Choosing moments to bound the energy of a C₁₄H₁₄ hydrocarbon with one hexagon in the Pariser–Parr–Pople model

The molecule is C₁₄H₁₄, with the SMILES C=CC=Cc1ccc(C(=C)C=C)cc1. Its 14 carbons, numbered in that order, have one π orbital each, and the 14 bonds are 1–2–…–10, 11–12, 13–14, 5–14, 8–13 and 9–11. The Hamiltonian is H = −t Σ hᵢⱼ + U Σ nᵢ↑nᵢ↓ + Σ Vᵢⱼ(nᵢ − 1)(nⱼ − 1), where hᵢⱼ = Σσ (c†ᵢσ cⱼσ + h.c.) hops along a bond. Here t = 2.4 eV and U = 8 eV. The geometry is idealized as flat, with bonds of 1.4 Å, regular rings, radial bonds from the rings and 120° angles in the chains; 1–2–3–4, 2–3–4–5, 3–4–5–14, 7–8–9–11 and 8–9–11–12 are trans. The last sum has each pair of atoms once. At r Å apart, Vᵢⱼ is the screened form U/(2√(1 + 0.6117r²)) rounded to 0.01 eV, which at the shortest distances gives 2.70 eV at 1.40 Å, 1.87 eV at 2.42 Å and 1.66 eV at 2.80 Å.

E₀ is the lowest energy of this finite lattice model with 14 π electrons. Which of 10 families of constraints raise a lower bound on it most cheaply?

Bounds are rounded outwards (lower ones down, upper ones up). Unless stated otherwise, gaps and percentages come from the printed numbers.

The Hückel levels are ±5.448, ±4.552, ±3.703, ±2.714, ±2.400, ±1.559 and ±0.983 eV, so 14 free electrons close a shell below a gap of 1.966 eV, at a total of −42.72 eV. With the interaction, the best determinant found, which breaks spin symmetry with |n↑ − n↓| up to 0.66, gives E₀ ≤ −24.141 eV, and a matrix-product state of bond dimension 200 gives E₀ ≤ −27.106 eV. Their difference, 2.965 eV, serves as the correlation energy.

A ground state makes the matrix ⟨A†B⟩ positive semidefinite for A, B in any list of operators, and has ⟨A†(Σnᵢ − 14)⟩ = 0, so the least ⟨H⟩ under these conditions is a lower bound. The first list has 1, cᵢσ, nᵢ, nᵢ↑nᵢ↓, cᵢ↑cᵢ↓, the spins Sᵢ and their adjoints. Averaging over spin rotations and particle–hole conjugation leaves 427 unknown moments, and the bound is −42.721 eV, which up to rounding is no better than dropping the interaction. No state has the optimal moments found. They make atom 2 empty, single and double with probabilities p₀ = 0.000, p₁ = 1.000 and p₂ = 0.000, for which Cauchy–Schwarz limits √(⟨h₁₂⟩² + ⟨h₂₃⟩²) to √(8p₁)(√p₀ + √p₂) = 0.00, yet they have √(1.747² + 0.959²) = 1.99.

At atom 5 the equations of motion are
  [c₅↑, H] = −2.4c₄↑ − 2.4c₆↑ − 2.4c₁₄↑ + 8n₅↓c₅↑ + φc₅↑,
  [n₅↓c₅↑, H] = 8n₅↓c₅↑ + φn₅↓c₅↑ − 2.4(n₅↓c₄↑ − S⁻₅c₄↓ + c†₄↓c₅↑c₅↓) − 2.4(n₅↓c₆↑ − S⁻₅c₆↓ + c†₆↓c₅↑c₅↓) − 2.4(n₅↓c₁₄↑ − S⁻₅c₁₄↓ + c†₁₄↓c₅↑c₅↓),
where φ = 2.7(n₄ − 1) + 2.7(n₆ − 1) + 2.7(n₁₄ − 1) + 1.87(n₃ − 1) + … is the potential of the other atoms.
They suggest some of these 10 candidates, each taken together with adjoints, spin-rotated images and i ↔ j:
- Hubbard operators: nᵢ↓cᵢ↑ on the 14 atoms
- hops: Σσ c†ᵢσ cⱼσ on the 14 bonds
- singlet pairs: cᵢ↑cⱼ↓ − cᵢ↓cⱼ↑ on the 14 bonds
- spin-dressed electrons: Sᶻᵢcⱼ↑ + S⁻ᵢcⱼ↓ on the 14 bonds
- charge-dressed electrons: nᵢcⱼ↑ on the 14 bonds
- assisted hops: Σσ (nᵢ,−σ − ½)c†ᵢσ cⱼσ on the 14 bonds
- distant charge dressings: nᵢcₖ↑ on the 17 pairs i, k two bonds apart
- two-site density matrices: ρ ⪰ 0 on the 14 bonds
- three-site density matrices: ρ ⪰ 0 on the 17 connected triples
- stationarity conditions: ⟨[H, A†B]⟩ = 0, true of any eigenstate, for A and B of the form cᵢ↑ or nᵢ↓cᵢ↑

Each round tries every candidate left. The table gives the share of the remaining gap that it closes, and in brackets the moments that it adds. Of those that close at least 2% and a third of the round's largest share, the best per added moment is kept. A row ends when its family is kept. We stop after six rounds. Figures for sets whose bounds aren't printed use unrounded values.

candidate | round 1 | round 2 | round 3 | round 4 | round 5 | round 6
Hubbard operators | 81% (133) | 73% (119)
hops | 48% (350) | 32% (350) | 20% (350) | 11% (350) | 31% (333)
singlet pairs | 48% (91) | 22% (91) | 0% (91) | 0% (91) | 0.1% (74) | 3% (74)
spin-dressed electrons | 0% (347) | 40% (333) | 37% (501) | 35% (797)
charge-dressed electrons | 57% (347) | 35% (333) | 39% (501)
assisted hops | 43% (1044) | 28% (1030) | 9% (1030) | 1% (962) | 0.5% (945) | 9% (928)
distant charge dressings | 0% (462) | 6% (462) | 17% (666) | 30% (1013) | 39% (1341) | 24% (1307)
two-site density matrices | 34% (14)
three-site density matrices | 71% (626) | 55% (612) | 29% (578) | 14% (493) | 15% (408) | 29% (357)
stationarity conditions | 0% (182) | 0% (182) | 0% (182) | 0% (182) | 0% (182) | 0% (182)

round | added | moments | largest block | seconds for the kept set | E₀ ≥ | gap/correlation energy
1 | two-site density matrices | 441 | 15 | 0.3 | −37.397 | 347%
2 | Hubbard operators | 560 | 28 | 0.5 | −29.888 | 94%
3 | charge-dressed electrons | 1061 | 56 | 1.2 | −28.815 | 58%
4 | spin-dressed electrons | 1858 | 84 | 5.3 | −28.216 | 37%
5 | hops | 2191 | 84 | 9.6 | −27.870 | 26%
6 | three-site density matrices | 2548 | 84 | 14 | −27.651 | 18%

The spin-dressed electrons work together with the two-site density matrices: they raise the bound by under 0.001 eV in round 1, but by 4.130 eV in round 2. Once the Hubbard operators are in, the gain from three-site density matrices falls from 5.688 eV to 0.809 eV. Leaving one family out of the final set multiplies its gap by 1.00 (two-site density matrices), 1.59 (Hubbard operators), 1.21 (charge-dressed electrons), 1.92 (spin-dressed electrons), 1.73 (hops) and 1.40 (three-site density matrices).

Here are some uncertified moments of the optima found, beside the trial state's. Spin correlations are left out where the energy needn't fix them yet.

moment | round 1 | round 2 | round 6 | trial state
⟨n₁↑n₁↓⟩ | 0.081 | 0.105 | 0.123 | 0.127
⟨n₂↑n₂↓⟩ | 0.081 | 0.149 | 0.155 | 0.156
⟨n₃↑n₃↓⟩ | 0.066 | 0.140 | 0.151 | 0.158
⟨n₄↑n₄↓⟩ | 0.065 | 0.135 | 0.149 | 0.154
⟨n₅↑n₅↓⟩ | 0.049 | 0.169 | 0.177 | 0.186
⟨h₁₂⟩ | 1.474 | 1.490 | 1.531 | 1.584
⟨h₂₃⟩ | 1.331 | 1.012 | 0.898 | 0.827
⟨h₃₄⟩ | 1.341 | 1.349 | 1.416 | 1.486
⟨h₄₅⟩ | 1.017 | 0.932 | 0.864 | 0.761
⟨h₅₆⟩ | 1.180 | 1.092 | 1.096 | 1.139
⟨S₁·S₂⟩ | – | – | −0.435 | −0.457
⟨S₂·S₃⟩ | – | – | −0.163 | −0.128
⟨S₃·S₄⟩ | – | – | −0.380 | −0.393
⟨S₄·S₅⟩ | – | – | −0.148 | −0.097

The mean occupations per one-electron orbital, each rounded on its own, are:

level | round 1 | round 2 | round 6 | trial state
−5.448 | 1.984 | 1.977 | 1.961 | 1.956
−4.552 | 1.983 | 1.966 | 1.945 | 1.941
−3.703 | 1.971 | 1.948 | 1.926 | 1.923
−2.714 | 1.971 | 1.913 | 1.903 | 1.901
−2.400 | 2.000 | 1.899 | 1.891 | 1.907
−1.559 | 1.964 | 1.788 | 1.826 | 1.828
−0.983 | 1.956 | 1.642 | 1.722 | 1.798
0.983 | 0.044 | 0.358 | 0.278 | 0.202
1.559 | 0.035 | 0.212 | 0.174 | 0.172
2.400 | 0.000 | 0.101 | 0.109 | 0.093
2.714 | 0.029 | 0.087 | 0.097 | 0.099
3.703 | 0.029 | 0.052 | 0.074 | 0.077
4.552 | 0.017 | 0.034 | 0.055 | 0.059
5.448 | 0.015 | 0.023 | 0.039 | 0.044

With the multipliers checked in interval arithmetic, the families kept give −27.651 ≤ E₀ ≤ −27.106 eV. For the plain Hubbard model on the same graph, in units of t, here is the bracket with the first list and Hubbard operators, and the share of it that one more family closes.

model | Hubbard, U = 1t | Hubbard, U = 2t | Hubbard, U = 4t
E₀ ≤ | −14.582 | −11.926 | −8.157
E₀ ≥ | −14.751 | −12.458 | −9.321
hops | 0% | 0% | 0%
singlet pairs | 0% | 0% | 0%
spin-dressed electrons | 56% | 57% | 54%
charge-dressed electrons | 25% | 22% | 20%
assisted hops | 0% | 0% | 0%
distant charge dressings | 14% | 9% | 4%
two-site density matrices | 0% | 0% | 0%
three-site density matrices | 15% | 22% | 28%
stationarity conditions | 0% | 0% | 0%